Three lower bounds compared for a quadratic-plus-quartic potential in two dimensions

(a) A particle in two dimensions has H = −∇² + V with V = r⁴/2 + 4r² (ħ²/2m = 1). E₀ is its lowest energy. Bound E₀ by a solvable potential, by a factorization and by Temple's inequality.
(b) As in (a), with V = r⁴ + 4r².

Bounds are rounded outwards (lower ones down, upper ones up), and energy variances are rounded up. Gaps, percentages and ratios of misses come from the rounded numbers as printed.

(a) The ground state has no node, so work among radial states. Here ∇²ψ = ψ″ + ψ′/r, with weight r.

The harmonic potential V₀ = 441r²/100 has levels eₙ = (21/10)(4n + 2). Since
  V − V₀ + 25/288 = r⁴/2 − 41r²/100 + 25/288 = (1/2)(r² − 5/12)² + r²/150 ≥ 0
min–max gives E₀ ≥ 21/5 − 25/288 = 5923/1440.

For real W(r), integrating ‖ψ′ + Wψ‖² by parts gives H = A†A + U, with A = d/dr + W and U = V + div W − W², where div W = W′ + W/r (it is enough to treat ψ that vanish near r = 0). As A†A ≥ 0, E₀ ≥ inf U, and a number lies under U if the difference can be written with no negative term. With W = br² + ar, U = (1/2 − b²)r⁴ − 2abr³ + (4 − a²)r² + 3br + 2a, and inf U is largest near a = 2.09 and b = 0.0961. For W = r²/12 + 25r/12,
  div W = r/4 + 25/6 and W² = r⁴/144 + 25r³/72 + 625r²/144
  U = 71r⁴/144 − 25r³/72 − 49r²/144 + r/4 + 25/6
  U − 104/25 = (r − 4/5)²(71r²/144 + 5r/12 + 1/96) + r³/40 + r²/2400 ≥ 0
so E₀ ≥ 104/25 = 4.16.

Let E₁ be the next level in this sector. The harmonic potential V₀ = 25r²/4 has levels eₙ = (5/2)(4n + 2). Since
  V − V₀ + 81/32 = r⁴/2 − 9r²/4 + 81/32 = (1/2)(r² − 9/4)² ≥ 0
min–max gives E₁ ≥ 15 − 81/32 = 399/32 > 12. If E₁ ≥ ρ, then (H − E₀)(H − ρ) ≥ 0, so a state of mean energy η < ρ and variance σ² gives Temple's bounds η − σ²/(ρ − η) ≤ E₀ ≤ η.

For ψ = φ = e^(−9r²/8), (H − 9/2)ψ = (r⁴/2 − 17r²/16)φ. Averaging over the normalized φ², ⟨rⁿ⁺²⟩/⟨rⁿ⟩ = 2(n + 2)/9, so ⟨r²⟩ = 4/9, ⟨r⁴⟩ = 32/81, ⟨r⁶⟩ = 128/243 and ⟨r⁸⟩ = 2048/2187. Then
  (ψ, (H − 9/2)ψ) = ⟨r⁴/2 − 17r²/16⟩ = 16/81 − 17/36 = −89/324
  ‖(H − 9/2)ψ‖² = ⟨r⁸/4 − 17r⁶/16 + 289r⁴/256⟩ = 512/2187 − 136/243 + 289/648 = 2107/17496
so η = 9/2 − 89/324 = 1369/324 and σ² = 2107/17496 − (89/324)² < 0.045. Thus E₀ ≥ 1369/324 − 0.045/(12 − 1369/324) > 4.2195.

So 4.2195 ≤ E₀ ≤ 4.2254, a gap of 0.14% of the zero-point energy. Numerically (uncertified) E₀ ≈ 4.22256. On the same scale the lower bounds 4.1131, 4.1600 and 4.2195 miss it by 2.6%, 1.5% and 0.072%, and the upper by 0.067%. Here Temple's inequality comes 0.06256/0.00306 ≈ 20 times closer than the factorization.

(b) The harmonic potential V₀ = 81r²/16 has levels eₙ = (9/4)(4n + 2). Since
  V − V₀ + 3/10 = r⁴ − 17r²/16 + 3/10 = (r² − 17/32)² + 91/5120 ≥ 0
min–max gives E₀ ≥ 9/2 − 3/10 = 21/5.

With W = br² + ar, U = (1 − b²)r⁴ − 2abr³ + (4 − a²)r² + 3br + 2a, and inf U is largest near a = 2.16 and b = 0.175. For W = r²/6 + 13r/6,
  div W = r/2 + 13/3 and W² = r⁴/36 + 13r³/18 + 169r²/36
  U = 35r⁴/36 − 13r³/18 − 25r²/36 + r/2 + 13/3
  U − 69/16 = 35r⁴/36 − 13r³/18 − 25r²/36 + r/2 + 1/48 = r(r − 4/5)²(35r/36 + 5/6) + (1/60)(r − 1)² + 1/240 ≥ 0
so E₀ ≥ 69/16 = 4.3125.

The harmonic potential V₀ = 25r²/4 has levels eₙ = (5/2)(4n + 2). Since
  V − V₀ + 11/8 = r⁴ − 9r²/4 + 11/8 = (r² − 9/8)² + 7/64 ≥ 0
min–max gives E₁ ≥ 15 − 11/8 = 109/8.

For ψ = (1 + 2r²/5)φ with φ = e^(−3r²/2), (H − 4)ψ = (2r⁶/5 − r⁴ + 3r²/5 + 2/5)φ. Averaging over the normalized φ², ⟨rⁿ⁺²⟩/⟨rⁿ⟩ = (n + 2)/6, so ⟨r²⟩ = 1/3, ⟨r⁴⟩ = 2/9, ⟨r⁶⟩ = 2/9, ⟨r⁸⟩ = 8/27, ⟨r¹⁰⟩ = 40/81 and ⟨r¹²⟩ = 80/81. Then
  ‖ψ‖² = ⟨4r⁴/25 + 4r²/5 + 1⟩ = 8/225 + 4/15 + 1 = 293/225
  (ψ, (H − 4)ψ) = ⟨4r⁸/25 − 19r⁴/25 + 19r²/25 + 2/5⟩ = 32/675 − 38/225 + 19/75 + 2/5 = 359/675
  ‖(H − 4)ψ‖² = ⟨4r¹²/25 − 4r¹⁰/5 + 37r⁸/25 − 22r⁶/25 − 11r⁴/25 + 12r²/25 + 4/25⟩ = 64/405 − 32/81 + 296/675 − 44/225 − 22/225 + 4/25 + 4/25 = 154/675
so η = 4 + (359/675)/(293/225) = 3875/879 and σ² = (154/675)/(293/225) − (359/879)² < 0.0084. Thus E₀ ≥ 3875/879 − 0.0084/(109/8 − 3875/879) > 4.40750.

So 4.40750 ≤ E₀ ≤ 4.40842, a gap of 0.021% of the zero-point energy. Numerically (uncertified) E₀ ≈ 4.408090. On the same scale the lower bounds 4.20000, 4.31250 and 4.40750 miss it by 4.7%, 2.2% and 0.013%, and the upper by 0.0075%. Here Temple's inequality comes 0.09559/0.00059 ≈ 162 times closer than the factorization.